Exactly solvable pieces for the spin-2 Heisenberg model on a partly bond-decorated square-kagome lattice, J = (1/2, 1)

Spins 2 sit on the infinite square-kagome lattice with an extra site on each bond of one kind. Its 2D cell has ten sites (A1, A2, B1 to B4, C1 to C4), and B3(0,−1) is B3 shifted by (0,−1) cells. Each cell's 16 bonds form two symmetry classes:
class 1, J₁ = 1/2: A1–B1, A1–B2, A1–B3(0,−1), A1–B4(0,−1), A2–B1(−1,0), A2–B2, A2–B3(−1,0), A2–B4 (original bonds, making a connected net)
class 2, J₂ = 1: B1–C1, B1–C2, B2–C2, B2–C4, B3–C1, B3–C3, B4–C3, B4–C4 (making octagons)
H = Σ J Sᵢ·Sⱼ counts each bond once, with ħ = 1. Bound the ground-state energy per site, e.

Decimal bounds are rounded outwards (lower ones down, upper ones up). Gaps and percentages come from the printed numbers.

Let cₖ be the mean of ⟨S·S⟩ over class k. The classes have 4/5 and 4/5 bonds per site, so e = (2/5)c₁ + (4/5)c₂. An operator inequality on a small piece, averaged over its symmetry copies, constrains c₁ and c₂ in any state. Minimizing e under such constraints gives a lower bound. A piece's sites are numbered as listed, and a sum of spins shares its letter with its quantum number.

Single bonds allow −6 ≤ c₁, c₂ ≤ 4, so e ≥ −36/5, with the optimum c = (−6, −6).

Stars.
(a) On the three-arm star {B1, A1, C1, C2}, K = S₂+S₃+S₄ and T = S₁+K give S₁·K = (1/2)T(T+1) − (1/2)K(K+1) − 3, with minimum −14 at (K, T) = (6, 4) (next −12 at (5, 3), then −10 at (4, 2)). Its bonds 1–2 (class 1) and 1–3, 1–4 (class 2) give c₁ + 2c₂ ≥ −14, which the last optimum's −18 violates.
By (a), e = (2/5)(c₁ + 2c₂) ≥ −28/5, now at c = (−4, −5).

Complete multipartite pieces.
(b) On the square {A1, C2, B1, B2} (opposite corners first), K = S₁+S₂, L = S₃+S₄ and T = K+L give K·L = (1/2)T(T+1) − (1/2)L(L+1) − (1/2)K(K+1), with minimum −20 at (K, L, T) = (4, 4, 0) (next −19 at (4, 4, 1)). Its bonds 1–3, 1–4 (class 1) and 2–3, 2–4 (class 2) give 2c₁ + 2c₂ ≥ −20, which the last optimum's −18 satisfies.
They gain nothing, as c = (−4, −5) still satisfies the one inequality kept for these pieces.

Trial states give upper bounds.
Put B1, B2, B3 and B4 down and A1, A2, C1, C2, C3 and C4 up in every cell. Then 8 of 8 and 8 of 8 bonds are antiparallel, so c = (−4, −4) and e ≤ −24/5 = −4.8.
On each antiparallel bond, with i up and j down, now apply exp(−2iθ SˣᵢSʸⱼ), and write s = sin θ, u = cos θ. These gates commute, and a partner of spin S shortens a site's mean spin by u^(2S). Summing 2S over a site's partners gives m = 16 (A1, A2, B1, B2, B3, B4) and 8 (C1, C2, C3, C4). With g = uᵐ⁻¹, a gated bond's ⟨S·S⟩ is multiplied by gᵢgⱼ + s(gᵢ + gⱼ):
  c₁ = −4u³⁰ − 8su¹⁵
  c₂ = −4u²² − 4su⁷ − 4su¹⁵
At s = 0.08, c ≈ (−4.2426, −4.3451) and e ≤ −5.1731.

Each row keeps the pieces above it, except in the last column. Gaps run from the exact fractions above to the −5.1731 of the gated state, relative to its magnitude.
pieces added | inequalities kept for these pieces (the strongest for each left side) | e ≥ | gap | e ≥ from these and single bonds
single bonds | 4 | −7.2000 | 39% | −7.2000
stars | 5 | −5.6000 | 8.3% | −5.6000
complete multipartite pieces | 1 | −5.6000 | 8.3% | −6.4000
The last column also rests on:
  for complete multipartite pieces, e = (2/5)c₂ + (1/5)(2c₁ + 2c₂) ≥ −12/5 − 4 = −32/5
Of the inequalities kept in all rows together, four aren't printed above, as no bound in the table needs them.

So −5.6000 ≤ e ≤ −5.1731. With e ≤ −5.1731, the inequalities above force c₁ ≤ −0.932; c₂ ≤ −3.466.

Varying J₁ alone also uses:
  2c₂ ≥ −10, from equal weights on the two-arm star {B1, C1, C2}
  4c₁ ≥ −18, from equal weights on the four-arm star {A1, B1, B2, B3(0,−1), B4(0,−1)}
  2c₁ + 2c₂ ≥ −18, from equal weights on the four-arm star {B1, A1, C1, C2, A2(1,0)}
The bound is then a broken line:
J₁ | optimal c | e ≥
0 to 1 | (−4, −5) | −4 − (16/5)J₁
1 to 2 | (−9/2, −9/2) | −18/5 − (18/5)J₁